Weighted clusters for the spin-1/2 Heisenberg model on the bilayer maple-leaf lattice, J = (1, 1, 1, 1)

Spins 1/2 sit on the infinite bilayer maple-leaf lattice. Its 2D cell has twelve sites (A1 to A12), and A10(0,−1) is A10 shifted by (0,−1) cells. Each cell's 36 bonds form four symmetry classes:
class 1, J₁ = 1: A1–A2, A1–A4, A2–A4, A3–A5, A3–A10, A5–A10, A6–A9, A6–A12, A7–A8, A7–A11, A8–A11, A9–A12 (in a layer, making triangles)
class 2, J₂ = 1: A1–A10(0,−1), A2–A5(1,0), A3–A4, A6–A11, A7–A9(−1,0), A8–A12(0,1) (in a layer, making dimers)
class 3, J₃ = 1: A1–A3(0,−1), A1–A5(1,0), A2–A3, A2–A10(1,0), A4–A5, A4–A10(0,−1), A6–A7, A6–A8(0,−1), A7–A12(−1,0), A8–A9(−1,0), A9–A11, A11–A12(0,1) (in a layer, making hexagons)
class 4, J₄ = 1: A1–A12, A2–A9, A3–A11, A4–A6, A5–A7, A8–A10 (rungs, making dimers)
H = Σ J Sᵢ·Sⱼ counts each bond once, with ħ = 1. Bound the ground-state energy per site, e.

Bounds are rounded outwards (lower ones down, upper ones up). Unless stated otherwise, gaps and percentages come from the printed numbers.

Let c₁, c₂, c₃, c₄ be the means of ⟨S·S⟩ over each class. Then e = c₁ + 0.5 c₂ + c₃ + 0.5 c₄. Adding angular momenta shows 2c₁ + c₂ + 2c₃ + c₄ ≥ −2 on a six-arm star (A1, A2, A4, A12, A3(0,−1), A5(1,0), A10(0,−1)). Multiplying by 0.5 gives e ≥ −1.0000.

Any state bounds e from above. These repeat a unit along the given cell vectors, perhaps with commuting or disjoint gates on top, so that interval arithmetic can evaluate them on the infinite lattice.
optimized unit | repeated by | e ≤
24 unentangled spins | (1,2) (1,0) | −0.4301
24 spins with 72 commuting gates exp(−iθSᶻSᶻ), one a bond, in local axes | (1,2) (1,0) | −0.5845
one 16-site and one 8-site cluster | (1,2) (1,0) | −0.5794
one 16-site and one 8-site cluster joined by five 4-site gates | (1,2) (1,0) | −0.6075

For Anderson's cluster bound, spread one cell's total couplings, 12 for c₁, 6 for c₂, 12 for c₃ and 6 for c₄, over the matching terms in a cluster, to make an operator W. Averaged over its symmetry copies, ⟨W⟩ = 12e in the ground state, so e ≥ λ/12 for its lowest eigenvalue λ. The weights can be tuned, and other terms added with weights that cancel over equivalent places, since neither changes that average. These are six of 47 clusters tried with tuned weights, each the best trade-off of bound and simplicity in its size range, except IV, picked as a weaker contrast:
I, A1 with five of its six neighbours: A1, A5(1,0), A2, A4, A10(0,−1), A12
II, A1 with its six neighbours and one further site: A1, A5(1,0), A2, A4, A10(0,−1), A3(0,−1), A12, A6
III, a triangle with seven of its ten neighbours and one further site: A1, A2, A5(1,0), A10(1,0), A7(1,0), A9, A12, A4, A3(1,0), A4(1,0), A8(1,0)
IV, a class-1 triangle with six of its nine neighbours and three further sites: A1, A2, A4, A3, A5(1,0), A10(0,−1), A6, A9, A12, A11, A7(1,0), A8(0,−1)
V, A1 with its six neighbours and six further sites: A1, A5(1,0), A2, A4, A10(0,−1), A3(0,−1), A12, A9, A6, A8(0,−1), A11(0,−1), A10(1,0), A3
VI, a square with its twelve neighbours: A1, A12, A8(0,−1), A10(0,−1), A4, A6, A3(0,−1), A11(0,−1), A2, A9, A5(0,−1), A7(0,−1), A5(1,0), A7(1,0), A2(−1,−1), A9(−1,−1)

The table has certified lower bounds on e, with the number of free weights in brackets. The gap is from a row's best bound to the best trial state's energy, relative to that energy's magnitude, 0.6075.
cluster | sites | bonds by class | equal weights | tuned weights | added pair terms | added four-site terms | gap | seconds
I | 6 | 3+2+2+1 | −0.9943 | −0.8634 (4) | −0.8630 (6) | −0.8588 (9) | 41% | 0.1
II | 8 | 5+2+3+2 | −0.9658 | −0.7360 (8) | −0.7319 (14) | −0.7279 (32) | 20% | 0.4
III | 11 | 8+3+5+4 | −0.8614 | −0.7339 (16) | −0.7250 (36) | not run | 19% | 2
IV | 12 | 6+6+6+6 | −0.8548 | −0.8431 (1) | none free | none free | 39% | 0.4
V | 13 | 9+4+7+5 | −0.8052 | −0.7213 (21) | −0.7091 (57) | not run | 17% | 14
VI | 16 | 12+6+8+8 | −0.8314 | −0.7137 (7) | −0.7063 (13) | not run | 16% | 25
On VI, tuned weights close 53% of the gap from −0.8314 and added pair terms 3.3%. The 11 sites of III beat the 12 of IV by 0.1181.

Number the sites of VI from 1 to 16. Each row's terms share its weight evenly.
for | terms | equal weight | mean in a ground state of that W | tuned weight
c₁ | 1–5, 2–6, 3–8, 4–7 | 4 | −0.211 | 5.9
c₁ | 1–9, 2–10, 3–12, 4–11 | 4 | 0.133 | 4.6
c₁ | 5–9, 6–10, 7–11, 8–12 | 4 | −0.378 | 1.5
c₂ | 1–4, 2–3 | 2 | 0.097 | 4.2
c₂ | 9–13, 10–14, 11–15, 12–16 | 4 | −0.308 | 1.8
c₃ | 1–7, 2–8, 3–6, 4–5 | 6 | −0.391 | 6.8
c₃ | 1–13, 2–14, 3–16, 4–15 | 6 | −0.456 | 5.2
c₄ | 1–2, 3–4 | 1.5 | −0.264 | 5.3
c₄ | 5–6, 7–8 | 1.5 | −0.305 | 0.9
c₄ | 9–10, 11–12 | 1.5 | −0.450 | 0
c₄ | 13–14, 15–16 | 1.5 | −0.337 | −0.2
Equal weights let c₁ be −0.378 on 5–9 but 0.133 on the equivalent 1–9. Tuning gives these two terms the weights 0.38 and 1.2, and both means become −0.160 in a mixture of the tuned W's lowest states. For total Sᶻ = 0, 1, 2, 3, 4, W's lowest levels are −8.5648, −8.4752, −8.3029, −7.9587, −7.4989, and no other sector goes below the least of them. With these rounded weights, interval Cholesky factorization proves W ≥ −8.5648, so e ≥ −0.7138. The table's −0.7137 comes from a separate certificate, with the weights tuned to seven decimals.

That optimum still tells apart operators that the lattice makes equivalent. Added terms equalize the sets (a), (b) and (c) in turn, each the best of up to four tried, using three of the six further free weights.
set | added terms | mean just before its turn | weight
(a) | S·S on 1–12, 2–11, 3–9, 4–10 | −0.125 | 0.9
(a) | S·S on 5–14, 6–13, 7–16, 8–15 | −0.196 | −0.9
(b) | S·S on 1–3, 2–4 | 0.020 | 1.3
(b) | S·S on 9–14, 10–13, 11–16, 12–15 | −0.064 | −1.3
(c) | S·S on 1–8, 2–7, 3–5, 4–6 | 0.214 | 3
(c) | S·S on 1–14, 2–13, 3–15, 4–16 | 0.203 | −3
The eleven earlier weights are now 5.6, 5.5, 0.9, 4.3, 1.7, 7.2, 4.8, 6, 0.8, −0.2, −0.6. With this rounding, W ≥ −8.5047, so e ≥ −0.7088, a gain of 0.005. With unrounded weights, the three steps bring 29%, 42% and 29% of the gain. The table's −0.7063 comes from a separate certificate, with all 13 free weights tuned to seven decimals.

The best lower bound is the table's entry for VI with added pair terms, whose certificate isn't printed. So −0.7063 ≤ e ≤ −0.6075, which is 0.1774 to 0.2762 below the unentangled state's −0.4301. Diagonalizing 12 sites with periods (1,0) (0,1) gives an uncertified −0.5583, which the upper bound rules out for the infinite lattice.
uncertified mean | optimum of cluster VI | best trial state | difference × coefficient in e
c₁ | −0.1593 | −0.1475 | 0.0118
c₂ | −0.0220 | −0.0515 | −0.0148
c₃ | −0.3339 | −0.2161 | 0.1178
c₄ | −0.4041 | −0.4363 | −0.0161
The last column adds up to 0.0987, which differs from cluster VI's gap of 0.0988 owing to rounding.

Retuning cluster V, without added terms, at other values of J₄ gives these bounds, beside its uncertified means:
J₄ | e ≥ | c₁ | c₂ | c₃ | c₄
0.25 | −0.6115 | −0.18 | −0.004 | −0.40 | −0.18
0.5 | −0.6390 | −0.18 | −0.01 | −0.39 | −0.26
0.75 | −0.6758 | −0.17 | −0.01 | −0.37 | −0.33
1.25 | −0.7747 | −0.16 | −0.03 | −0.32 | −0.46
1.5 | −0.8349 | −0.14 | −0.05 | −0.29 | −0.51
2 | −0.9713 | −0.12 | −0.07 | −0.23 | −0.58
Used as a trial state at another J₄, the original ground state has energy e + (0.5 c₄)(J₄ − 1), which can't be below that row's bound. Since e ≤ −0.6075, J₄ = 2 gives c₄ ≥ (−0.9713 + 0.6075)/0.5 ≥ −0.728 and J₄ = 0.25 gives c₄ ≤ (−0.6115 + 0.6075)/(−0.375) ≤ 0.011.